Building the Kantorovich potential of five electrons on 9 sites of a face-centred cubic lattice

A finite lattice model has five electrons, at most one per site. With coordinates in units of 1/√2, the sites are A (2,1,0), B (0,3,0), C (2,3,0), D (0,0,1), E (1,1,1), F (0,2,1), G (1,3,1), H (0,4,1), J (0,3,2). The Coulomb pair energy 60/r is rounded to w = 60, 42, 35, 30, 27, 24, 23, 21 at squared distances r² = 1, 2, 3, 4, 5, 6, 7, 8. The mean occupations are ρ = A 0.3, B 0.7, C 0.4, D 0.15, E 0.7, F 0.95, G 0.95, H 0.35, J 0.5. A plan is a mixture of configurations (lists of occupied sites) with these means, and V is the least mean repulsion of any plan. No quantum state with these occupations has less.

The pair energies are
   B  C  D  E  F  G  H  J
A 30 42 35 60 35 35 23 24
B    42 27 35 60 60 60 42
C       23 35 35 60 35 30
D          60 42 27 21 27
E             60 42 27 35
F                60 42 60
G                   60 60
H                      60

Given any potential u on the sites, call a configuration's repulsion minus its sum of u its net energy. If c is the lowest of the 126 net energies, averaging gives V ≥ c + Σ u_i ρ_i. Start from the Fermi–Amaldi potential, 4/5 of Σ_{j≠i} w_ij ρ_j, rounded: u = A 137, B 168, C 150, D 134, E 151, F 173, G 174, H 169, J 170. The lowest is ACDHJ, with c = 320 − 137 − 150 − 134 − 169 − 170 = −440, so V ≥ −440 + 818.3 = 378.3.

If every lowest configuration has at most k electrons in a set S, but ρ(S) > k, raising u on S by δ gains δ(ρ(S) − k), until a fuller configuration ties. Each step scans many sets for an S with a large gain. It lists the configurations that are lowest, then one that ties with them soonest and its present net energy.
1. S = EFGJ has ρ = 3.1 but gets 1 from ACDHJ. CDEHJ has 2 there, at 353 − 150 − 134 − 151 − 169 − 170 = −421, so δ = 19. Now u = (137, 168, 150, 134, 170, 192, 193, 169, 189), c = −459, V ≥ 418.2.
2. S = BFGHJ has ρ = 3.45 but gets at most 3 from ACDHJ, CDEHJ, CDFHJ. AFGHJ has 4 there, at 459 − 137 − 192 − 193 − 169 − 189 = −421, so δ = 38. Now u = (137, 206, 150, 134, 170, 230, 231, 207, 227), c = −573, V ≥ 435.3.
3. S = BCEFG has ρ = 3.7 but gets 2 from AFGHJ, CDFHJ. ABFGJ has 3 there, at 466 − 137 − 206 − 230 − 231 − 227 = −565, so δ = 8. Now u = (137, 214, 158, 134, 178, 238, 239, 207, 227), c = −589, V ≥ 448.9.
4. S = ACEFG has ρ = 3.3 but gets at most 3 from ABFGJ, AFGHJ, CDFHJ, CEFHJ. CEFGH has 4 there, at 456 − 158 − 178 − 238 − 239 − 207 = −564, so δ = 25. Now u = (162, 214, 183, 134, 203, 263, 264, 207, 227), c = −664, V ≥ 456.4.
5. S = ABCDEFG has ρ = 4.15 but gets at most 4 from ABFGJ, AFGHJ, CEFGH, CEFHJ. BCEFG has 5 there, at 489 − 214 − 183 − 203 − 263 − 264 = −638, so δ = 26. Now u = (188, 240, 209, 160, 229, 289, 290, 207, 227), c = −768, V ≥ 460.3.
6. S = BDEHJ has ρ = 2.4 but gets 2 from ABFGJ, BCEFG, CEFGH. BEFGJ has 3 there, at 514 − 240 − 229 − 289 − 290 − 227 = −761, so δ = 7. Now u = (188, 247, 209, 167, 236, 289, 290, 214, 234), c = −782, V ≥ 463.1.
7. S = BDH has ρ = 1.2 but gets 1 from ABFGJ, BCEFG, BEFGJ, CEFGH. ABDFG has 2 there, at 411 − 188 − 247 − 167 − 289 − 290 = −770, so δ = 12. Now u = (188, 259, 209, 179, 236, 289, 290, 226, 234), c = −794, V ≥ 465.5.
8. S = ABCDEGHJ has ρ = 4.05 but gets 4 from ABDFG, ABFGJ, BCEFG, BEFGH, BEFGJ, CEFGH. BCEGJ has 5 there, at 441 − 259 − 209 − 236 − 290 − 234 = −787, so δ = 7. Now u = (195, 266, 216, 186, 243, 289, 297, 233, 241), c = −822, V ≥ 465.85.
9. S = BCDFHJ has ρ = 3.05 but gets 3 from ABDFG, ABFGJ, BCEFG, BCEGJ, BEFGH, BEFGJ, CEFGH. BCEFJ has 4 there, at 434 − 266 − 216 − 243 − 289 − 241 = −821, so δ = 1. Now u = (195, 267, 217, 187, 243, 290, 297, 234, 242), c = −825, V ≥ 465.9.

The lowest configurations can now be mixed into ρ, and such a plan attains the bound:
probability | configuration | repulsion | sum of u
0.3 | CEFGH | 35 + 35 + 60 + 35 + 60 + 42 + 27 + 60 + 42 + 60 = 456 | 1281
0.25 | BEFGJ | 35 + 60 + 60 + 42 + 60 + 42 + 35 + 60 + 60 + 60 = 514 | 1339
0.15 | ABDFG | 30 + 35 + 35 + 35 + 27 + 60 + 60 + 42 + 27 + 60 = 411 | 1236
0.15 | ABFGJ | 30 + 35 + 35 + 24 + 60 + 60 + 42 + 60 + 60 + 60 = 466 | 1291
0.05 | BCEFJ | 42 + 35 + 60 + 42 + 35 + 35 + 30 + 60 + 35 + 60 = 434 | 1259
0.05 | BCEGJ | 42 + 35 + 60 + 42 + 35 + 60 + 30 + 42 + 35 + 60 = 441 | 1266
0.05 | BEFGH | 35 + 60 + 60 + 60 + 60 + 42 + 27 + 60 + 42 + 60 = 506 | 1331
Hence V = 0.3·456 + 0.25·514 + 0.15·411 + 0.15·466 + 0.05·434 + 0.05·441 + 0.05·506 = 465.9, which is 46.23 below the mean field, Σ_{i<j} w_ij ρ_i ρ_j ≈ 512.13. Relative to that 46.23, the gap was 189% initially, 66% after step 2, 12% after step 5, 0.87% after step 7 and 0.11% after step 8.

Other starting points would have given:
trial potential | u, rounded | lowest | V ≥ | gap
zero | 0, 0, 0, 0, 0, 0, 0, 0, 0 | ACDHJ | 320 | 316%
the Hartree potential Σ_{j≠i} w_ij ρ_j | 172, 210, 187, 167, 189, 217, 218, 212, 212 | ACDHJ | 394.2 | 155%
the potential of ρ less the one unit of charge nearest the site (its own first) | 130, 192, 151, 119, 171, 214, 215, 173, 182 | BCEFJ | 454.45 | 25%